Lower bounds from smaller clusters, for charges (+4, −2, −1, −1) of masses (5, 2, 1, 1) in a plane

Four point charges move in a continuous plane, with H = Σ pᵢ²/2mᵢ + Σᵢ<ⱼ qᵢqⱼ/rᵢⱼ and ħ = 1. Particles 1 to 4 have charges +4, −2, −1, −1 and masses 5, 2, 1, 1. E is the bottom of the spectrum, at zero total momentum, with identical particles symmetric in space. Labels such as 12 name groups of particles. Bound E by splitting H.

Bounds are rounded outwards (lower ones down, upper ones up). Gaps, and percentages of them, come from the printed numbers.

If H is split into pieces, E is at least the sum of their ground energies. An attraction −g/r with kinetic energy νk²/2, where the momentum k is conjugate to the separation, has the ground energy −2g²/ν. An isolated pair has ν = 1/mᵢ + 1/mⱼ:
attracting pairs | g | ν | energy alone
12 | 8 | 0.7 | −182.9
13, 14 | 4 | 1.2 | −80/3

Drop the repulsions (23, 24, 34) and divide each particle's kinetic energy equally among its attractions. Rounded down, the pairs get ν₁₂ = 17/30; ν₁₃ = ν₁₄ = 16/15, so E ≥ −2[64/(17/30) + 2 × 16/(16/15)] ≥ −285.89. Better, particle 1 gives all to 12. Then ν₁₂ = 0.7; ν₁₃ = ν₁₄ = 1, and E ≥ −2[64/0.7 + 2 × 16/1] ≥ −246.86.

At zero total momentum p₁ can be eliminated, and any combination Σcₙpₙ with cⱼ − cᵢ = 1 (and c₁ = 0) is conjugate to the separation of i and j. A semidefinite program picks
k₁₂ = p₂ + 0.25p₃ + 0.25p₄, ν₁₂ = 0.694
k₁₃ = 0.02p₂ + p₃ + 0.07p₄, ν₁₃ = 1.145
k₁₄ = 0.02p₂ + 0.07p₃ + p₄, ν₁₄ = 1.145
To three decimals, Σνk² is 0.695p₂² + 1.194p₃² + 1.194p₄² + 0.396p₂·p₃ + 0.396p₂·p₄ + 0.407p₃·p₄, and twice the kinetic energy is 0.7p₂² + 1.2p₃² + 1.2p₄² + 0.4p₂·p₃ + 0.4p₂·p₄ + 0.4p₃·p₄. Unrounded, the latter minus the former is positive semidefinite. So E ≥ −2[64/0.694 + 2 × 16/1.145] ≥ −240.34.

A triple can also keep part of a repulsion. Each takes a positive part of the kinetic form, which fixes its three ν (rounded here, with their shares of the isolated values; the rest of each is spent in triples that lack that pair). Its energy is at least inf (hφ)/φ for its Hamiltonian h and any φ > 0 (Barta). Here log φ is a polynomial of 255 terms in compactified distances, and Bernstein expansions verify the infimum. With optimized shares:
123 (and likewise 124): potential −4/r₁₂ − 2.76/r₁₃ + 2/r₂₃, with ν₁₂ = 0.3500 (50%), ν₁₃ = 0.6467 (54%), ν₂₃ = 0.7217 (48%). Its pair 12 alone would have −91.43, and the triple is above −94.584.
134: potential −1.24/r₁₃ − 1.24/r₁₄ + 1/r₃₄, with ν₁₃ = 0.5431 (45%), ν₁₄ = 0.5431 (45%), ν₃₄ = 0.7961 (40%). Its pair 13 alone would have −5.662, and the triple is above −7.049.
So E ≥ −2 × 94.584 − 7.049 ≥ −196.22.

From above, 200 correlated Gaussians give E ≤ −194.58, in ball arithmetic. Relative to that energy:
pieces | E ≥ | gap | seconds
pairs, equal shares | −285.89 | 47% | –
pairs, tuned shares | −246.86 | 27% | –
pairs, mixed momenta | −240.34 | 24% | 0.02
triples | −196.22 | 0.84% | 62
Thus −196.22 ≤ E ≤ −194.58, from the row for triples. Triples close 96% of the gap that pairs leave.

The rest is uncertified. The triples' own trial energies add up to −194.95, so up to about 77% of their gap comes from bounding them, and the rest from the splitting. With the repulsions dropped, the best triples would give about −238. In the Gaussian state the repulsion is 24.9 (23, 24) and 3.45 (34), or 62% of the pairs' gap of 45.76. Each triple's mean in that state exceeds its bound. The last column is the loss, relative to |E|, of the best splitting without that triple and its copies.
triple | mean | excess, over all copies | loss without it
123 (×2) | −93.885 | 1.398 | 18%
134 | −6.817 | 0.232 | 1.9%

The relaxations' optimal ⟨1/r⟩, beside the Gaussian state's:
pairs | coupling | pairs' optimum | triples' optimum | Gaussians
12 | −8 | 46.1 | 45 | 45.4
13, 14 | −4 | 14.0 | 6.9 | 6.78
23, 24 | +2 | dropped | 6.2 | 6.22
34 | +1 | dropped | 3.2 | 3.45